Temple and Lehmann bounds for a three-quarter-power potential for charmonium in the d wave

In the continuum in three dimensions, H = −0.625∇² + V(r), in GeV and GeV⁻¹, for two quarks of mass 1.6, with V(r) = −0.6/r^(3/4) + 0.3r^(3/4). Bound the lowest level E with ℓ = 2, using N-term polynomials in r times r³ e^(−0.8r) or in r² times r³ e^(−0.09r²) as reduced radial functions. Errors are relative to the kinetic energy.

Bounds are rounded outwards (lower ones down, upper ones up), and Temple's parameter ρ is rounded down. Errors and the gap come from the printed numbers.

Temple's bound, E ≥ ⟨H⟩ − σ²/(ρ − ⟨H⟩) with σ² = ⟨H²⟩ − ⟨H⟩², follows from (H − E)(H − ρ) ≥ 0. It needs a ρ above ⟨H⟩ and no higher than the rest of this sector's spectrum. Interval arithmetic shows V + 3.75/r² ≥ 1.9894 + 0.044831475/sinh²(0.13r) − 1.674261875 sech²(0.13r). That Pöschl–Teller potential, a constant plus 0.625[α²s(s − 1)/sinh²(αr) − α²b(b + 1) sech²(αr)] with α = 0.13, s = 2.62 and b = 12.1, adds 0.625[−α²(b − s − 2n)²] to that constant for n nodes. It therefore has its second level at 1.9894 + 0.625[−(0.13·7.48)²] ≈ 1.3984, so take ρ = 1.39. For reference, node counting gives 1.05735042 < E < 1.05735043, with a kinetic energy near 0.408. The tables give the N-term Ritz upper bound, that state's variance and Temple bound, and Lehmann's lower bound. Brackets give errors from the middle of the node count's interval.

For u = r³ e^(−0.8r), Hu/u = 3/r − 0.6/r^(3/4) − 0.4 + 0.3r^(3/4). ⟨1/r⟩ = 4/15 ≈ 0.266667, ⟨1/r^(3/4)⟩ ≈ 0.365260 and ⟨r^(3/4)⟩ ≈ 2.98531, so ⟨H⟩ ≈ 1.07644. The square is 9/r² − 3.6/r^(7/4) + 0.36/r^(3/2) − 2.4/r + 0.48/r^(3/4) + 1.8/r^(1/4) − 0.2 − 0.24r^(3/4) + 0.09r^(3/2), so ⟨H²⟩ ≈ 0.76800 − 0.40074 + 0.05297 − 0.64000 + 0.17533 + 1.27373 − 0.20000 − 0.71648 + 0.86681 ≈ 1.17962 and σ² ≈ 0.02090. Temple subtracts 0.02090/0.3136 ≈ 0.06665.
With u normalized and ru added, the matrices of 1, H and H² are S ≈ [[1, 4.375], [4.375, 21.875]], H ≈ [[1.07644, 4.73195], [4.73195, 24.8445]] and G ≈ [[1.17962, 5.15589], [5.15589, 28.8132]]. From the unrounded entries, Ritz's equation is λ² − 2.55524λ + 1.59165 ≈ 0. Lehmann's bound, the best Temple bound in the span, is the root below ρ of det(G − ρH − λ(H − ρS)), here λ² − 3.67038λ + 2.73209 ≈ 0.
N | Ritz | its σ² | its Temple bound | Lehmann
1 | 1.0765 (4.7%) | 0.0209 | 1.009 (12%) | 1.009 (12%)
2 | 1.076 (4.6%) | 0.0234 | 1.001 (14%) | 1.037 (5.0%)
3 | 1.0609 (0.87%) | 0.00326 | 1.0509 (1.6%) | 1.0553 (0.50%)
4 | 1.05774 (0.095%) | 0.00132 | 1.0537 (0.89%) | 1.0557 (0.40%)
6 | 1.057425 (0.018%) | 0.000147 | 1.05698 (0.091%) | 1.05718 (0.042%)
8 | 1.0573560 (0.0014%) | 0.0000319 | 1.057260 (0.022%) | 1.057309 (0.010%)
At N = 8 (0.1 s), the Ritz state's innermost 1% of probability carries 76% of σ², and its outermost 1% carries 8%. The node count's ρ = 1.409 would take Lehmann's bound to 1.057331 (0.0048%).

For u = r³ e^(−0.09r²), Hu/u = −0.6/r^(3/4) + 0.7875 + 0.3r^(3/4) − 0.02025r². ⟨1/r^(3/4)⟩ ≈ 0.35611864, ⟨r^(3/4)⟩ ≈ 2.9419260 and ⟨r²⟩ = 175/9 ≈ 19.444444, so ⟨H⟩ ≈ 1.0626566. The square is 0.36/r^(3/2) − 0.945/r^(3/4) + 0.26015625 + 0.4725r^(3/4) + 0.0243r^(5/4) + 0.09r^(3/2) − 0.03189375r² − 0.01215r^(11/4) + 0.0004100625r⁴, so ⟨H²⟩ ≈ 0.048146 − 0.336532 + 0.260156 + 1.390060 + 0.150238 + 0.811912 − 0.620156 − 0.769498 + 0.199336 ≈ 1.133662 and σ² ≈ 0.004423. Temple subtracts 0.004423/0.3273 ≈ 0.01351.
Adding r²u gives S ≈ [[1, 19.4444], [19.4444, 486.111]], H ≈ [[1.06266, 20.7591], [20.7591, 560.213]] and G ≈ [[1.13366, 22.2793], [22.2793, 660.556]]. From the unrounded entries, Ritz's equation is λ² − 2.494644λ + 1.521625 ≈ 0. Lehmann's is λ² − 2.752053λ + 1.786598 ≈ 0.
N | Ritz | its σ² | its Temple bound | Lehmann
1 | 1.0627 (1.3%) | 0.00442 | 1.0491 (2.0%) | 1.0491 (2.0%)
2 | 1.0625 (1.3%) | 0.00436 | 1.0491 (2.0%) | 1.0491 (2.0%)
3 | 1.05814 (0.19%) | 0.00128 | 1.0542 (0.77%) | 1.0553 (0.50%)
4 | 1.05782 (0.12%) | 0.000894 | 1.0551 (0.55%) | 1.0554 (0.48%)
6 | 1.057452 (0.025%) | 0.000305 | 1.05653 (0.20%) | 1.05661 (0.18%)
8 | 1.057384 (0.0082%) | 0.000137 | 1.05697 (0.093%) | 1.05699 (0.088%)
At N = 8 (0.1 s), the Ritz state's innermost 1% of probability carries 61% of σ², and its outermost 1% carries 7%.

With ρ = 1.39, the tables give at best 1.057309 ≤ E ≤ 1.0573560, a gap of 0.012%.